Raising a lower bound a few operators at a time: two C–H σ bonds of the molecule C=COO

The molecule C₂H₄O₂ (SMILES C=COO, with its heavy atoms numbered from the left). Bond lengths in Å: C1–H5, C1–H6 1.07. We keep 4 electrons in 4 localized RHF/6-31G orbitals, and freeze the other 28. Filled in the mean field: 1 = σ(C1–H6), 2 = σ(C1–H5). Empty: 3 = σ*(C1–H6), 4 = σ*(C1–H5).

Let a_p and b_p remove an up and a down electron from orbital p, and E_pq = a_p†a_q + b_p†b_q. Then H = Σ h_pq E_pq + ½ Σ (pq|rs) (E_pq E_rs − δ_qr E_ps) is defined by these rounded integrals, with h_pq = h_qp and (pq|rs) = (qp|rs) = (rs|pq). Any others are set to zero. That can drop small repulsion integrals, apart from their mean field, which we add to h. With that and the rounding, this H is only a model of the active space. Energies are in millihartree.
h11 = −2167, h22 = −2159, h33 = −1265, h44 = −1250, h12 = −133, h13 = −186, h14 = −45, h23 = −44, h24 = −186, h34 = −50
(11|11) = 688, (11|22) = 406, (11|33) = 644, (11|44) = 411, (22|22) = 690, (22|33) = 414, (22|44) = 644, (33|33) = 652, (33|44) = 418, (44|44) = 653
(12|12) = 17, (13|13) = 158, (14|14) = 21, (23|23) = 21, (24|24) = 158, (34|34) = 21
(11|12) = 16, (11|13) = 3, (11|14) = −2, (11|23) = 28, (11|24) = 99, (22|12) = 17, (22|13) = 99, (22|14) = 29, (22|23) = −2, (22|24) = 4, (22|34) = 2, (33|12) = 10, (33|13) = −12, (33|14) = −4, (33|23) = 22, (33|24) = 104, (33|34) = −4, (44|12) = 11, (44|13) = 103, (44|14) = 22, (44|23) = −4, (44|24) = −17, (44|34) = −3
(12|13) = 10, (12|14) = 16, (12|23) = 16, (12|24) = 10, (12|34) = 14, (13|14) = 4, (13|23) = −7, (13|24) = 41, (13|34) = −9, (14|23) = 14, (14|24) = −6, (14|34) = 17, (23|24) = 5, (23|34) = 18, (24|34) = −9

E₀ is the lowest energy of this finite-basis H for N↑ = 2 up and N↓ = 2 down electrons. Write u_p = a_p†a_p and d_p = b_p†b_p for the occupations. ⟨H⟩ is linear in the moments, the expectation values of normal-ordered products, which make up the reduced density matrices (RDMs). As H is real, we can take the state to be real, so that a product and its adjoint have the same moment. We also average every state over exchanging up and down, so that ⟨d1⟩ = ⟨u1⟩ and so on. Minimizing ⟨H⟩ over all values of the moments that meet a chosen set of necessary conditions is a semidefinite program, and gives a lower bound (the variational 2-RDM method, or bootstrap).

The N-representability conditions that we impose are:
- Sum rules: ⟨(N↑ − 2)X⟩ = ⟨(N↓ − 2)X⟩ = 0, where X is 1, a_p†a_q or b_p†b_q.
- Products of occupations have the moments of some probability distribution over determinants. Any other moment has the box bounds ±0.5.
- The square O†O has ⟨O†O⟩ ≥ 0 for every real combination O of the operators in a chosen basis, so that their moment matrix ⟨A†B⟩ is positive semidefinite. It has a block for each way of changing N↑ and N↓, up to exchanging them: a†a (with b†b and 1), a†b, aa, ba, a†a†, a†b†, a and a†. Complete blocks give the P (pair), Q (hole pair) and G (particle–hole) conditions.

This H is small enough to diagonalize, so we do that first. To make a trial state, we take the main kets of the exact lowest state, and optimize and round their amplitudes. This trial state, which we don't normalize, gives an upper bound. In its kets, pq creates the singlet pair a_p†b_q† + a_q†b_p†, and pp creates a_p†b_p†.
ψ = 200|11 22⟩ − 17|11 44⟩ − 17|22 33⟩ − 4|13 24⟩ − 2|11 33⟩ − 2|14 23⟩ + 2|33 44⟩ − |12 33⟩ − |12 44⟩
Its energy is U ≈ −5714.095, and its correlation energy, counted from its first ket, is 30. The orbitals hold 1.98, 1.98, 0.02 and 0.02 electrons. By the gap we mean U minus the lower bound, and by a gain or loss a rise or fall of the lower bound. We also solve with complete blocks beforehand, and use that bound and E₀ to judge our progress and decide when to stop.

We start with the operators that come nearest to annihilating ψ, those whose ⟨A†A⟩ in ψ is under 0.3 times its average over all states with this number and spin:
Block a†a: all but the constant, u1, u2, a3†a1, a3†a2, a4†a1, a4†a2, d1, d2, b3†b1, b3†b2, b4†b1 and b4†b2
Block a†b: all but a3†b1, a3†b2, a4†b1 and a4†b2
Block aa: all but a2a1
Block ba: all but b1a1, b2a1, b1a2 and b2a2
Block a†a†: all but a3†a4†
Block a†b†: all but a3†b3†, a3†b4†, a4†b3† and a4†b4†
Block a: a3, a4
Block a†: a1†, a2†
The bound is then −6254.

At each step we look for single operators or small groups that would rule out the current minimizer, and shortlist them, mainly by cheap estimates that use ψ. We try each candidate by solving again, and keep the one that raises the bound most per operator. Those that we show or work through are picked afterwards: the winner, and a sample that favours large gains and violations. Choices are made before rounding, and ties or very near ties are broken arbitrarily. Gains, losses and computed bounds follow from the rounded gaps, so a very small gain or loss shows as zero. Moments, matrix entries, weights and other diagnostics are each rounded from unrounded values, so they can disagree in the last digits, or show as zero when small. Numbers are computed in floating point unless they are called proved. Proved bounds are rounded outwards, and the windows between them come from the printed numbers, as do percentages. By the minimizer we mean the optimal moments, taken near their analytic centre if they aren't unique.

The dual solution is a certificate: it writes ⟨H⟩ as the bound plus nonnegative terms, such as weighted squares. A term's slack is its value in ψ, so the slacks add up to the gap and show where the bound, or ψ, falls short. In a tight certificate, an operator's square can therefore have a large weight only if the operator nearly annihilates ψ. A certificate's split into squares isn't unique, so squares that we quote in different places can come from different splits. In tables, O combines the new operators, and perhaps some already in the basis, so that its square has a negative average at the minimizer.

Step 1. The gap is 540. We try 32 candidates, and show 10.
Terms with most slack, taking at most one from each block: 316(0.5 + ⟨a1†b1†b3a3⟩) has 131; 316(0.5 + ⟨a2†b2†b4a4⟩) has 131.
The off-diagonal moments that lower the minimizer's energy most, relative to ψ, are ⟨a1†a3⟩ = 0.5 (0.00 in ψ; coefficient −744 in ⟨H⟩, counting every term with this moment), ⟨a1†b1†b3a3⟩ = −0.5 (−0.08 in ψ; coefficient 316 in ⟨H⟩) and ⟨a2†b2†b4a4⟩ = −0.5 (−0.08 in ψ; coefficient 316 in ⟨H⟩).
add | O | ⟨O†O⟩ | in ψ | gain
a3†a1 | a2†a4 + a3†a1 + b1†b4 + b2†b4 | −2.0 | 0.95 | 300
a3†a2 | a1†a2 − a1†a4 + 0.7 a3†a2 | −0.91 | 0.48 | 125
a4†a2 | a1†a2 − a1†a3 − 0.7 a4†a2 | −0.91 | 0.49 | 298
b4†b2 | a1†a3 − a1†a4 + 0.7 b4†b2 | −0.91 | 0.46 | 298
a3†b2 | a1†b2 + a1†b3 + 0.7 a3†b2 | −0.91 | 0.49 | 126
b1a1 | b1a1 + b3a3 + b4a3 + b3a4 | −2.0 | 0.83 | 176
b1a2 | b3a2 − b4a2 − 0.7 b1a2 | −0.91 | 0.49 | 136
a4†b3† | a1†b1† + a1†b2† + 0.7 a4†b3† | −0.91 | 0.48 | 128
a4†b4† | a1†b1† − a1†b2† + 0.7 a4†b4† | −0.91 | 0.49 | 178
a1 | a3 − 0.4 a1 | −0.24 | 0.17 | 4
We keep a3†a1, which moves an electron from σ(C1–H6) to σ*(C1–H6). To see why b1†b3 and a3†a1 go together, note that b1†b3|22 33⟩ = a3†a1|11 22⟩. These kets have amplitudes −17 and 200 in ψ, so they cancel in b1†b3 + 0.085 a3†a1. Its square averages to 0.00053 in ψ, against 0.0077 for b1†b3 alone. The new certificate has a3†a1 in the square of b1†b3 + 0.52 b2†b4 + 0.34 a2†a4 + 0.13 a3†a1 + …, with weight 1221, and its cross terms with a3†a1 supply all of the coefficient 316 of ⟨a1†b1†b3a3⟩ in ⟨H⟩.

Step 2. The gap is 240.4. We try 26 candidates, and show 10.
Terms with most slack: 316(0.5 + ⟨a2†b2†b4a4⟩) has 131; 56(0.5 + ⟨a1†b2†b3a4⟩) has 27.
(a) The minimizer has ⟨a2†b2†b4a3⟩ = −0.5 (0.00 in ψ; coefficient 20 in ⟨H⟩), ⟨a1†b2†b4a4⟩ = 0.5 (0.00 in ψ; coefficient −24 in ⟨H⟩), ⟨u2⟩ = 1.00, ⟨u3⟩ = 0.01, ⟨u4⟩ = 0.00, ⟨u1u4⟩ = 0.00, ⟨u2u3⟩ = 0.01, ⟨u2u4⟩ = 0.00 and ⟨a1†a3†a4a2⟩ = 0.00. For O = b1†b4 − b2†b3 − 0.7 a4†a2,
⟨O†O⟩ = [⟨u4⟩ − ⟨u1u4⟩] + [⟨u3⟩ − ⟨u2u3⟩] + 0.49[⟨u2⟩ − ⟨u2u4⟩] + 2⟨a1†a3†a4a2⟩ − 1.4⟨a1†b2†b4a4⟩ + 1.4⟨a2†b2†b4a3⟩ = 0.00 + 0.00 + 0.49 + 0.00 − 0.70 − 0.70 = −0.91, against 0.48 in ψ.
Adding a4†a2 would constrain ⟨a2†b2†b4a4⟩, ⟨a1†b2†b4a4⟩ and ⟨a2†b2†b4a3⟩, whose box-bound terms have slack 131 + 12 + 10 = 153. It gains 160.8.
(b) The minimizer has ⟨a1†b2†b3a4⟩ = −0.5 (−0.01 in ψ; coefficient 56 in ⟨H⟩), ⟨a2†b2†b4a4⟩ = −0.5 (−0.08 in ψ; coefficient 316 in ⟨H⟩), ⟨u1d3⟩ = 0.01, ⟨u2d4⟩ = 0.00 and ⟨a1†b4†b3a2⟩ = 0.00. For O = a1†b3 + a2†b4 − 0.7 a4†b2,
⟨O†O⟩ = [⟨u3⟩ − ⟨u1d3⟩] + [⟨u4⟩ − ⟨u2d4⟩] + 0.49[⟨u2⟩ − ⟨u2d4⟩] − 2⟨a1†b4†b3a2⟩ + 1.4⟨a1†b2†b3a4⟩ + 1.4⟨a2†b2†b4a4⟩ = 0.00 + 0.00 + 0.49 + 0.00 − 0.70 − 0.70 = −0.91, against 0.37 in ψ.
Adding a4†b2 would constrain ⟨a2†b2†b4a4⟩, ⟨a1†b2†b3a4⟩, ⟨a1†b2†b4a4⟩ and ⟨a2†b2†b4a3⟩, whose box-bound terms have slack 131 + 27 + 12 + 10 = 180. It gains 179.2.
(c) The minimizer has ⟨a2†b2†b4a4⟩ = −0.5 (−0.08 in ψ; coefficient 316 in ⟨H⟩). For A = a2†b2† and B = a4†b4†,
⟨A†A⟩ = 1 − 2⟨u2⟩ + ⟨u2d2⟩ = 0.00
⟨A†B⟩ = ⟨a2†b2†b4a4⟩ = −0.5, ⟨B†B⟩ = 1 − 2⟨u4⟩ + ⟨u4d4⟩ = 0.99
So O = A + 0.4B has ⟨O†O⟩ = −0.24, against 0.10 in ψ.
Adding a4†b4† would constrain ⟨a2†b2†b4a4⟩, ⟨a1†b1†b4a4⟩ and ⟨a1†b2†b4a4⟩, whose box-bound terms have slack 131 + 21 + 12 = 164. It gains 161.1.
Gains from other candidates: b4†b2 → 152.8; a3†b1 → 29.0; a3†b2 → 30.4; a4†b1 → 31.9; b1a1 → 21.7; b2a1 → 38.1; b2a2 → 159.4.
We keep a4†b2, which moves an electron from σ(C1–H5) to σ*(C1–H5) and flips its spin. Note that a2†b4|11 44⟩ = −a4†b2|11 22⟩. These kets have amplitudes −17 and 200 in ψ, so they cancel in a2†b4 − 0.085 a4†b2. Its square averages to 0.00013 in ψ, against 0.0073 for a2†b4 alone. The new certificate has a4†b2 in the square of a2†b4 + 0.21 a2†b2 + 0.21 a4†b4 − 0.14 a4†b2 + …, with weight 1105, and its cross terms with a4†b2 supply all of the coefficient 316 of ⟨a2†b2†b4a4⟩ in ⟨H⟩.

Step 3. The gap is 61.2. We try 25 candidates, and show 9.
(a) The minimizer has ⟨a1†b1†b4a4⟩ = −0.5 (0.00 in ψ; coefficient 42 in ⟨H⟩), ⟨u1⟩ = 0.99, ⟨u4⟩ = 0.02 and ⟨u1d4⟩ = 0.02. For O = a1†b4 − 0.4 a4†b1,
⟨O†O⟩ = [⟨u4⟩ − ⟨u1d4⟩] + 0.16[⟨u1⟩ − ⟨u1d4⟩] + 0.8⟨a1†b1†b4a4⟩ = 0.00 + 0.16 − 0.40 = −0.24, against 0.16 in ψ.
Adding a4†b1 would constrain ⟨a1†b1†b4a4⟩, whose box-bound term has slack 21. It gains 23.4.
(b) The minimizer has ⟨a2†b2†b3a3⟩ = −0.5 (−0.01 in ψ; coefficient 42 in ⟨H⟩), ⟨u2d2⟩ = 0.98 and ⟨u3d3⟩ = 0.00. For O = b3a3 + 0.4 b2a2,
⟨O†O⟩ = ⟨u3d3⟩ + 0.16⟨u2d2⟩ + 0.8⟨a2†b2†b3a3⟩ = 0.00 + 0.16 − 0.40 = −0.24, against 0.16 in ψ.
Adding b2a2 would constrain ⟨a2†b2†b3a3⟩, whose box-bound term has slack 21. It gains 20.1.
(c) The minimizer has ⟨u2⟩ = 0.98, ⟨u3⟩ = 0.01 and ⟨u2u3⟩ = 0.01. For O = a2†a3 + 0.4 b3†b2,
⟨O†O⟩ = [⟨u3⟩ − ⟨u2u3⟩] + 0.16[⟨u2⟩ − ⟨u2u3⟩] + 0.8⟨a2†b2†b3a3⟩ = 0.00 + 0.16 − 0.40 = −0.24, against 0.15 in ψ.
Adding b3†b2 would constrain ⟨a2†b2†b3a3⟩, whose box-bound term has slack 21. It gains 20.6.
Gains from other candidates: a3†a2 → 20.6; b4†b1 → 20.6; a3†b1 → 3.6; a3†b2 → 23.0; b1a2 → 2.4; a4†b4† → 20.0.
We keep a4†b1, which moves an electron from σ(C1–H6) to σ*(C1–H5) and flips its spin.

Step 4. The gap is 37.8. We try 24 candidates, and show 8.
Slack in each block or other part of the certificate, leaving out any that rounds to zero: box bounds 20.6, determinants 0.2, a†a 8.7, a†b 6.7, aa 0.1, ba 0.8, a†a† 0.1, a†b† 0.6.
Off the diagonal, the energy is lowered most by ⟨a2†b2†b3a3⟩ = −0.5 (−0.01 in ψ; coefficient 42 in ⟨H⟩), ⟨a2†b2†b4a4⟩ = −0.118 (−0.085 in ψ; coefficient 316 in ⟨H⟩), ⟨a1†b2†b4a3⟩ = −0.06 (−0.02 in ψ; coefficient 164 in ⟨H⟩) and ⟨a1†a2†a4a3⟩ = −0.07 (−0.01 in ψ; coefficient 108 in ⟨H⟩).
The minimizer has ⟨a2†b2†b3a3⟩ = −0.5 (−0.01 in ψ; coefficient 42 in ⟨H⟩), ⟨u2⟩ = 0.98, ⟨u3⟩ = 0.01 and ⟨u2u3⟩ = 0.01. For O = b2†b3 + 0.4 a3†a2,
⟨O†O⟩ = [⟨u3⟩ − ⟨u2u3⟩] + 0.16[⟨u2⟩ − ⟨u2u3⟩] + 0.8⟨a2†b2†b3a3⟩ = 0.00 + 0.16 − 0.40 = −0.24, against 0.15 in ψ.
Adding a3†a2 would constrain ⟨a2†b2†b3a3⟩, whose box-bound term has slack 20.6. It gains 19.3.
Other candidates:
add | O | ⟨O†O⟩ | in ψ | gain
a4†a2 | b1†b3 + b2†b4 + 0.2 a3†a1 + 0.2 a4†a2 | −0.023 | 0.018 | 5.8
b3†b2 | a2†a3 + 0.4 b3†b2 | −0.24 | 0.15 | 19.2
a3†b1 | a1†b3 − 0.1 a3†b1 | −0.0078 | 0.00035 | 3.5
a3†b2 | a2†b3 − 0.4 a3†b2 | −0.24 | 0.15 | 21.7
b2a2 | b3a3 + 0.4 b2a2 | −0.24 | 0.16 | 19.5
a3†b3† | a2†b2† + 0.4 a3†b3† | −0.23 | 0.16 | 21.0
a4†b4† | a1†b1† + a2†b2† + 0.2 a4†b4† | −0.0093 | 0.022 | 0.5
We keep a3†b2, which moves an electron from σ(C1–H5) to σ*(C1–H6) and flips its spin.

Step 5. The gap is 16.13. We try 25 candidates, and show 7.
Slack by part: determinants 0.2, a†a 8.0, a†b 6.3, aa 0.1, ba 0.7, a†a† 0.2, a†b† 0.6.
(a) The minimizer has ⟨u1d3⟩ = 0.009 (0.001 in ψ), ⟨a1†b1†b3a3⟩ = −0.098 (−0.085 in ψ; coefficient 316 in ⟨H⟩), ⟨u1⟩ = 0.99 and ⟨u3⟩ = 0.011. For O = a1†b3 − 0.1 a3†b1,
⟨O†O⟩ = [⟨u3⟩ − ⟨u1d3⟩] + 0.01[⟨u1⟩ − ⟨u1d3⟩] + 0.2⟨a1†b1†b3a3⟩ = 0.0020 + 0.0098 − 0.0196 = −0.0078, against 0.00035 in ψ.
Adding a3†b1 gains 3.58.
(b) The minimizer has ⟨a1†a2†a4a3⟩ = −0.08 (−0.01 in ψ; coefficient 108 in ⟨H⟩). For A = a2†a4, B = b1†b3, C = a3†a1 and D = b4†b2,
⟨A†A⟩ = ⟨u4⟩ − ⟨u2u4⟩ = 0.014
⟨A†B⟩ = ⟨a1†b4†b2a3⟩ = 0.006, ⟨B†B⟩ = ⟨u3⟩ − ⟨u1u3⟩ = 0.011
⟨A†C⟩ = ⟨a1†a2†a4a3⟩ = −0.076, ⟨B†C⟩ = ⟨a1†b1†b3a3⟩ = −0.098, ⟨C†C⟩ = ⟨u1⟩ − ⟨u1u3⟩ = 0.99
⟨A†D⟩ = ⟨a2†b2†b4a4⟩ = −0.118, ⟨B†D⟩ = ⟨a1†a2†a4a3⟩ = −0.076, ⟨C†D⟩ = ⟨a1†b4†b2a3⟩ = 0.01, ⟨D†D⟩ = ⟨u2⟩ − ⟨u2u4⟩ = 0.98
So O = A + B + 0.2C + 0.2D has ⟨O†O⟩ = −0.031, against 0.023 in ψ.
Adding b4†b2 gains 4.67.
Gains from other candidates: a4†a2 → 3.73; a4†a2 and b3†b1 → 7.66; b3†b1 → 1.59; a2a1 → 0.11; b1a1 → 2.51.
We keep b4†b2, which moves an electron from σ(C1–H5) to σ*(C1–H5). Note that a2†a4|11 44⟩ = b4†b2|11 22⟩. These kets have amplitudes −17 and 200 in ψ, so they cancel in a2†a4 + 0.085 b4†b2. Its square averages to 0.00053 in ψ, against 0.0077 for a2†a4 alone.

Step 6. The gap is 11.46. We try 22 candidates, and show 8.
Terms with most slack: the square of b1†b3 + 0.15 b2†b4 + 0.14 a2†a4 + 0.12 a3†a1 + … with weight 1317 has 3.0; the square of a2†b3 + 0.77 a1†b4 − 0.39 a2†b1 − 0.26 a3†b4 + … with weight 345 has 2.6.
Off the diagonal, the energy is lowered most by ⟨a1†b2†b4a3⟩ = −0.07 (−0.02 in ψ; coefficient 164 in ⟨H⟩), ⟨a1†b1†b3a3⟩ = −0.106 (−0.085 in ψ; coefficient 316 in ⟨H⟩) and ⟨a2†b2†b4a4⟩ = −0.101 (−0.085 in ψ; coefficient 316 in ⟨H⟩).
add | O | ⟨O†O⟩ | in ψ | gain
a3†a2 | b1†b3 − 0.2 b1†b4 − 0.2 b2†b3 + 0.12 a3†a1 + 0.1 b2†b4 − 0.03 a3†a2 | −0.00024 | 0.0024 | 0.15
a4†a2 | b1†b3 + b2†b4 + 0.2 a3†a1 + 0.2 a4†a2 | −0.022 | 0.018 | 2.83
b3†b1 | a1†a3 + a2†a4 + 0.2 b3†b1 + 0.2 b4†b2 | −0.022 | 0.018 | 2.99
a3†b1 | a1†b3 − 0.1 a3†b1 | −0.0083 | 0.00035 | 3.18
b1a1 | b3a3 + 0.1 b1a1 | −0.0087 | 0.00037 | 1.53
b2a2 | b4a4 − 0.3 b3a3 + 0.1 b2a2 | −0.00049 | 0.0010 | 0.16
a3†b3† | a1†b1† + 0.1 a3†b3† | −0.0087 | 0.00022 | 1.84
a3†b4† | a1†b2† + 0.7 a3†b2† + 0.5 a4†b1† + 0.3 a1†b1† + 0.3 a2†b1† + 0.08 a3†b4† | −0.0011 | 0.0082 | 0.07
We keep a3†b1, which moves an electron from σ(C1–H6) to σ*(C1–H6) and flips its spin. Note that a1†b3|22 33⟩ = −a3†b1|11 22⟩. These kets have amplitudes −17 and 200 in ψ, so they cancel in a1†b3 − 0.085 a3†b1. Its square averages to 0.00013 in ψ, against 0.0073 for a1†b3 alone. The new certificate has a3†b1 in the square of a1†b3 + 0.23 a1†b1 + 0.19 a2†b4 − 0.1 a3†b1 + …, with weight 739, and its cross terms with a3†b1 supply 149 of the coefficient 316 of ⟨a1†b1†b3a3⟩ in ⟨H⟩.

Step 7. The gap is 8.28. We try 20 candidates.
As a check, we then solve for each operator not yet in block a†a, with these gains: the constant → 0.02; u1 → 0.02; u2 → 0.02; a3†a2 → 0.02; a4†a1 → 0.01; a4†a2 → 2.78; d1 → 0.02; d2 → 0.02; b3†b1 → 2.79; b3†b2 → 0.01; b4†b1 → 0.01.
And for each not yet in block ba: b1a1 → 0.10; b2a1 → 0.01; b1a2 → 0.01; b2a2 → 0.11.
And for each not yet in block a†b†: a3†b3† → 0.07; a3†b4† → 0.01; a4†b3† → 0.01; a4†b4† → 0.06.
The best of these is also the best of our candidates. We keep b3†b1, which moves an electron from σ(C1–H6) to σ*(C1–H6). Note that a1†a3|22 33⟩ = b3†b1|11 22⟩. These kets have amplitudes −17 and 200 in ψ, so they cancel in a1†a3 + 0.085 b3†b1. Its square averages to 0.00053 in ψ, against 0.0077 for a1†a3 alone. The new certificate has b3†b1 in the square of b1†b3 + 0.95 a1†a3 + 0.62 a2†a4 + 0.1 b3†b1 + …, with weight 405, and its cross terms with b3†b1 supply 49 of the coefficient 164 of ⟨a1†b2†b4a3⟩ in ⟨H⟩.

Step 8. The gap is 5.49. We try 24 candidates, and show 6.
Terms with most slack: the square of a1†b4 + 0.98 a2†b3 − 0.19 a3†b4 − 0.18 a4†b3 + … with weight 224 has 2.1; the square of a2†a4 − 0.98 a1†a3 − 0.92 b1†b3 − 0.48 a2†a1 + … with weight 73 has 0.5.
(a) The minimizer has ⟨a2†b2†b3a3⟩ = −0.08 (−0.01 in ψ; coefficient 42 in ⟨H⟩). For A = a1†b1†, B = a2†b2† and C = a3†b3†,
⟨A†A⟩ = 1 − 2⟨u1⟩ + ⟨u1d1⟩ = 0.010
⟨A†B⟩ = ⟨a1†b1†b2a2⟩ = 0.0001, ⟨B†B⟩ = 1 − 2⟨u2⟩ + ⟨u2d2⟩ = 0.010
⟨A†C⟩ = ⟨a1†b1†b3a3⟩ = −0.097, ⟨B†C⟩ = ⟨a2†b2†b3a3⟩ = −0.083, ⟨C†C⟩ = 1 − 2⟨u3⟩ + ⟨u3d3⟩ = 0.99
So O = A + 0.9B + 0.2C has ⟨O†O⟩ = −0.011, against 0.017 in ψ.
Adding a3†b3† gains 0.78.
(b) The minimizer has ⟨a1†b1†b4a4⟩ = −0.083 (0.00 in ψ; coefficient 42 in ⟨H⟩), ⟨a2†b2†b3a3⟩ = −0.083 (−0.01 in ψ; coefficient 42 in ⟨H⟩), ⟨u1d1⟩ = 0.99, ⟨u2d2⟩ = 0.99, ⟨u3d3⟩ = 0.010, ⟨u4d4⟩ = 0.010, ⟨a1†b1†b2a2⟩ = 0.00, ⟨a1†b1†b3a3⟩ = −0.097, ⟨a2†b2†b4a4⟩ = −0.097 and ⟨a3†b3†b4a4⟩ = 0.000. For O = b3a3 + b4a4 + 0.2 b1a1 + 0.2 b2a2,
⟨O†O⟩ = ⟨u3d3⟩ + ⟨u4d4⟩ + 0.04⟨u1d1⟩ + 0.04⟨u2d2⟩ + 2⟨a3†b3†b4a4⟩ + 0.4⟨a1†b1†b3a3⟩ + 0.4⟨a2†b2†b3a3⟩ + 0.4⟨a1†b1†b4a4⟩ + 0.4⟨a2†b2†b4a4⟩ + 0.08⟨a1†b1†b2a2⟩ = 0.099 (diagonal) − 0.144 (cross terms) = −0.045, against 0.024 in ψ.
Adding b1a1 and b2a2 gains 2.66, and separately they gain 0.96 and 0.97.
Gains from other candidates: b1a1 → 0.96; b2a2 → 0.97; a3†b3† and a4†b4† → 2.44; a4†b4† → 0.82.
We keep b1a1 and b2a2.

Step 9. The gap is 2.827. We try 24 candidates, and show 6.
Slack by part: determinants 0.09, a†a 1.00, a†b 0.53, aa 0.15, ba 0.72, a†a† 0.15, a†b† 0.19.
Terms with most slack: the square of a2†a4 + 0.54 a3†a4 + 0.49 b3†b4 + 0.44 a1†a2 + … with weight 119 has 0.5; the square of b4a4 + 0.52 b3a3 − 0.39 b4a2 − 0.39 b2a4 + … with weight 309 has 0.40.
Off the diagonal, the energy is lowered most by ⟨a1†b1†b3a3⟩ = −0.090 (−0.085 in ψ; coefficient 316 in ⟨H⟩), ⟨a2†b2†b4a4⟩ = −0.090 (−0.085 in ψ; coefficient 316 in ⟨H⟩) and ⟨a1†a3⟩ = 0.0016 (0.0000 in ψ; coefficient −744 in ⟨H⟩).
add | O | ⟨O†O⟩ | in ψ | gain
a4†a2 | a2†a4 + b2†b4 + 0.1 a4†a2 + 0.1 b4†b2 + 0.03 a3†a1 + 0.03 b3†b1 | −0.00080 | 0.00055 | 0.238
b3†b2 | a2†a4 − 0.25 a1†a3 − 0.2 b1†b3 + 0.14 b2†b4 + 0.08 b4†b2 + 0.01 b3†b2 | −0.000071 | 0.00019 | 0.087
b2a1, b1a2 | b3a3 + 0.9 b4a4 + 0.11 b1a1 + 0.1 b2a2 − 0.02 b2a1 − 0.02 b1a2 | −0.00036 | 0.0010 | 0.064
a3†b3† | a1†b1† + 0.5 a2†b2† + 0.1 a3†b3† | −0.0032 | 0.0019 | 0.245
a3†b3†, a4†b4† | a1†b1† + a2†b2† + 0.1 a3†b3† + 0.1 a4†b4† | −0.015 | 0.0003 | 0.587
a4†b4† | a2†b2† + 0.5 a1†b1† + 0.1 a4†b4† | −0.0031 | 0.0030 | 0.248
We keep a3†b3† and a4†b4†. The new certificate has a4†b4† in the square of a2†b2† + 0.43 a1†b1† − 0.36 a2†b4† + 0.1 a4†b4† + …, with weight 166, and its cross terms with a4†b4† supply 14 of the coefficient 42 of ⟨a1†b1†b4a4⟩ in ⟨H⟩.

Step 10. The gap is 2.240. We try 22 candidates, and show 6.
add | O | ⟨O†O⟩ | in ψ | gain
u2, d1 | (no short one found with round coefficients and a sizeable violation) | – | – | 0.665
a4†a2 | a2†a4 + b2†b4 + 0.1 b4†b2 + 0.09 a4†a2 + 0.04 a3†a1 + 0.04 b3†b1 | −0.00073 | 0.00057 | 0.215
b4†b1 | a2†a4 − 0.3 a1†a3 − 0.2 b1†b3 + 0.14 b2†b4 + 0.08 b4†b2 − 0.01 b4†b1 | −0.00013 | 0.00014 | 0.101
b2a1, b1a2 | b4a4 + 0.9 b3a3 + 0.1 b1a1 + 0.1 b2a2 − 0.02 b2a1 − 0.02 b1a2 | −0.00056 | 0.00080 | 0.123
a3†b4†, a4†b3† | a2†b2† + 0.7 a1†b2† + 0.7 a2†b1† + 0.07 a4†b4† + 0.03 a3†b4† + 0.03 a4†b3† | −0.00053 | 0.00031 | 0.091
a4†b3† | a2†b2† + 0.74 a1†b1† + 0.3 a3†b1† + 0.1 a4†b4† + 0.08 a3†b3† + 0.01 a4†b3† | −0.00010 | 0.00042 | 0.030
We keep u2 and d1. The new certificate has d1 in the square of d1 − u2 + 0.96 d3 + 0.42 a2†a4 + …, with weight 412, and its cross terms with d1 supply 349 of the coefficient 396 of ⟨d1a2†a4⟩ in ⟨H⟩.

With 13 operators added, the bound is −5715.670 and the gap is 1.575. We stop here, because little is left to gain in this way.

Gains from completing one block: a†a → 0.360; aa → 0.002; ba → 0.020; a†a† → 0.002; a†b† → 0.021.
Completing every block, which gives all of P, Q and G, would leave a gap of 1.202. Adding the T1 and T2 conditions as well, ⟨O†O + OO†⟩ ≥ 0 for every cubic O, would leave 0.367.

Call an orbital full if it holds over 1.5 electrons in ψ, empty if under 0.5, and otherwise half-full. This is what the bound loses when a whole class of operators is taken out of the basis, leaving aside the constant and any linear operators:
takes electrons from | puts them into | operators | loss
full | full | 10 | 2.00
empty | full | 12 | 162.9
full | empty | 7 | 162.6
empty | empty | 12 | 2.05
empty, full | – | 12 | 0.120
empty, empty | – | 5 | 0.904
full, full | – | 2 | 0.886
– | full, full | 5 | 0.940
– | empty, full | 12 | 0.091
– | empty, empty | 2 | 0.916

The sum-of-squares certificate for the conditions that we chose, rounded to rational numbers and verified in exact arithmetic, proves E₀ ≥ −5715.671. These are some of its main squares:
weight | operator | slack
1082 | a2†a4 + 0.28 a1†a3 + 0.16 d1 − 0.16 u2 + … | 0.16
573 | a1†b3 + 0.31 a3†b3 + 0.3 a1†b1 + 0.17 a2†b4 + … | 0.06
515 | b1†b3 + 0.62 a1†a3 − 0.27 b2†b4 + 0.24 b1†b4 + … | 0.10
405 | u4 − d3 + 0.92 u2 − 0.92 d1 + … | 0.51
297 | a2†b4 − 0.22 a3†b3 − 0.19 a1†b1 − 0.13 a2†b3 + … | 0.03
152 | b3a3 + 0.49 b4a4 + 0.22 b4a3 + 0.22 b3a4 + … | 0.04
Since a2†a4 takes an electron from the nearly empty σ*(C1–H5), it nearly annihilates ψ, and its square averages to only 0.0077 there.

With the trial state, we have proved −5715.671 ≤ E₀ ≤ −5714.094, a window of 1.577, or 5.3% of ψ's correlation energy. Our earlier diagonalization gave E₀ ≈ −5714.462, so the lower bound is off by 1.209 and the upper by 0.368.